Chiral 6-state clock chain, with J₁, J₂ and D₂

An infinite chain has angles φ that are multiples of 60°. The energy is the sum over i of w = J₁·2cos(φᵢ − φᵢ₋₁) + J₂·2cos(φᵢ − φᵢ₋₂) + D₂·2cos(φᵢ − φᵢ₋₂ − 60°). Bound the least energy per site, E₀, over all sequences, for (J₁, J₂, D₂) = (1, 1, −3), (−6, 2, 5) and (3, −1, 3).

Only the turns φᵢ − φᵢ₋₁ matter. Write each as a digit, in units of 60°. A sequence is a walk v → v′ on 6 states, the last symbol, and w(x) is the cost of appending x. For any function u, u(v′) − u(v) telescopes, so E₀ ≥ min [w + u(v′) − u(v)] over all steps. Any cycle's mean cost is an upper bound, and the best u reaches the minimum mean cycle.

For (1, 1, −3), no step is cheaper than appending 3 to 4, so E₀ ≥ −2 + 1 − 6 = −7. Let fₖ(v) = min [w + fₖ₋₁(v′)], with f₀ = 0, be the least cost of k steps from v.

v | w(0) | w(1) | w(2) | w(3) | w(4) | w(5) | f₁ | f₂ | f₃ | f₄
0 | 1 | −4 | −5 | −1 | 4 | 5 | −5 | −9 | −15 | −21
1 | −3 | −3 | 0 | 3 | 3 | 0 | −3 | −8 | −12 | −19
2 | −2 | 2 | 4 | 2 | −2 | −4 | −4 | −10 | −16 | −23
3 | 3 | 6 | 3 | −3 | −6 | −3 | −6 | −13 | −19 | −26
4 | 7 | 5 | −2 | −7 | −5 | 2 | −7 | −13 | −20 | −26
5 | 6 | 0 | −6 | −6 | 0 | 6 | −6 | −12 | −19 | −25

Cutting the walk into free pieces of k steps gives E₀ ≥ min fₖ/k = −7, −13/2, −20/3, −13/2. Karp's algorithm finds the cycle (34), which gives E₀ ≤ −13/2, leaving gaps of 4.0%, 0, 1.3%, 0. Gaps are relative to the full range of the energy per site, from the minimum to the maximum mean cycle, 25/2. Take u = min [fₖ + (13/2)k] over k = 0 to 4. Then no excess Δ = w + u(v′) − u(v) + 13/2 is negative:

v | u | Δ(0) | Δ(1) | Δ(2) | Δ(3) | Δ(4) | Δ(5)
0 | 0 | 15/2 | 5/2 | 3/2 | 11/2 | 10 | 23/2
1 | 0 | 7/2 | 7/2 | 13/2 | 19/2 | 9 | 13/2
2 | 0 | 9/2 | 17/2 | 21/2 | 17/2 | 4 | 5/2
3 | 0 | 19/2 | 25/2 | 19/2 | 7/2 | 0 | 7/2
4 | −1/2 | 14 | 12 | 5 | 0 | 3/2 | 9
5 | 0 | 25/2 | 13/2 | 1/2 | 1/2 | 6 | 25/2

Δ vanishes along 4 → 3 → 4, which repeats (34), so E₀ = (2J₂ + 4D₂ − 3J₁)/2 = −13/2. No other cycle ties. A cheapest fault, …(34) 4 (34)…, pays 3/2 on 4 → 4. Now vary J₂ alone. As E₀ is concave, certificates at the crossings and limits (not shown) prove the whole table.

a ground state | E₀ | range
(3) | 2J₂ − 5 | J₂ ≤ −5/2
(34) | (2J₂ − 15)/2 | −5/2 ≤ J₂ ≤ 7/4
(4) | −4 − J₂ | 7/4 ≤ J₂ ≤ 7
(03) | 3 − 2J₂ | J₂ ≥ 7

For (−6, 2, 5), no step is cheaper than appending 0 to 4, so E₀ ≥ −12 − 2 − 10 = −24.

v | w(0) | w(1) | w(2) | w(3) | w(4) | w(5) | f₁ | f₂ | f₃ | f₄
0 | −3 | 6 | 9 | 3 | −6 | −9 | −9 | −30 | −45 | −63
1 | 0 | −3 | −3 | 0 | 3 | 3 | −3 | −21 | −33 | −51
2 | −9 | −15 | −6 | 9 | 15 | 6 | −15 | −21 | −39 | −54
3 | −21 | −18 | 3 | 21 | 18 | −3 | −21 | −30 | −51 | −66
4 | −24 | −9 | 15 | 24 | 9 | −15 | −24 | −33 | −54 | −69
5 | −15 | 3 | 18 | 15 | −3 | −18 | −18 | −36 | −54 | −72

So E₀ ≥ min fₖ/k = −24, −18, −18, −18. Karp's algorithm finds the cycle (5), which gives E₀ ≤ −18, leaving gaps of 15%, 0, 0, 0. Gaps are relative to the full range, 39. Take u = min [fₖ + 18k] over k = 0 to 4. Then no excess Δ = w + u(v′) − u(v) + 18 is negative:

v | u | Δ(0) | Δ(1) | Δ(2) | Δ(3) | Δ(4) | Δ(5)
0 | 0 | 15 | 24 | 27 | 18 | 6 | 9
1 | 0 | 18 | 15 | 15 | 15 | 15 | 21
2 | 0 | 9 | 3 | 12 | 24 | 27 | 24
3 | −3 | 0 | 3 | 24 | 39 | 33 | 18
4 | −6 | 0 | 15 | 39 | 45 | 27 | 9
5 | 0 | 3 | 21 | 36 | 30 | 9 | 0

Δ vanishes along 5 → 5, which repeats (5), so E₀ = J₁ − J₂ − 2D₂ = −18. No other cycle ties. A cheapest fault, …(5) 05 (5)…, pays 3 on 5 → 0 and 9 on 0 → 5, or 12 in all. Now vary J₂ alone.

a ground state | E₀ | range
(0) | 2J₂ − 7 | J₂ ≤ −7
(05) | J₂ − 14 | −7 ≤ J₂ ≤ −1
(5) | −16 − J₂ | −1 ≤ J₂ ≤ 11
(03) | −5 − 2J₂ | J₂ ≥ 11

For (3, −1, 3), no step is cheaper than appending 3 to 1, so E₀ ≥ −6 + 1 − 6 = −11.

v | w(0) | w(1) | w(2) | w(3) | w(4) | w(5) | f₁ | f₂ | f₃ | f₄
0 | 7 | 8 | 1 | −7 | −8 | −1 | −8 | −14 | −24 | −32
1 | 11 | 7 | −4 | −11 | −7 | 4 | −11 | −18 | −28 | −36
2 | 10 | 2 | −8 | −10 | −2 | 8 | −10 | −18 | −27 | −35
3 | 5 | −2 | −7 | −5 | 2 | 7 | −7 | −17 | −25 | −34
4 | 1 | −1 | −2 | −1 | 1 | 2 | −2 | −12 | −20 | −29
5 | 2 | 4 | 2 | −2 | −4 | −2 | −4 | −9 | −19 | −27

So E₀ ≥ min fₖ/k = −11, −9, −28/3, −9. Karp's algorithm finds the cycle (23), which gives E₀ ≤ −17/2, leaving gaps of 14%, 2.8%, 4.6%, 2.8%. Gaps are relative to the full range, 18. Take u = min [fₖ + (17/2)k] over k = 0 to 4. Then no excess Δ = w + u(v′) − u(v) + 17/2 is negative:

v | u | Δ(0) | Δ(1) | Δ(2) | Δ(3) | Δ(4) | Δ(5)
0 | 0 | 31/2 | 14 | 8 | 3/2 | 1/2 | 15/2
1 | −5/2 | 22 | 31/2 | 11/2 | 0 | 4 | 15
2 | −3/2 | 20 | 19/2 | 1/2 | 0 | 8 | 18
3 | 0 | 27/2 | 4 | 0 | 7/2 | 21/2 | 31/2
4 | 0 | 19/2 | 5 | 5 | 15/2 | 19/2 | 21/2
5 | 0 | 21/2 | 10 | 9 | 13/2 | 9/2 | 13/2

Δ vanishes along 3 → 2 → 3, which repeats (23), so E₀ = (2J₂ − 3J₁ − 2D₂)/2 = −17/2. No other cycle ties. A cheapest fault, …(23) 223 (23)…, pays 1/2 on 2 → 2. Now vary D₂ alone.

a ground state | E₀ | range
(34) | (4D₂ − 11)/2 | D₂ ≤ −5/2
(3) | D₂ − 8 | −5/2 ≤ D₂ ≤ 5/4
(23) | (−11 − 2D₂)/2 | 5/4 ≤ D₂ ≤ 7/2
(2) | −2 − 2D₂ | D₂ ≥ 7/2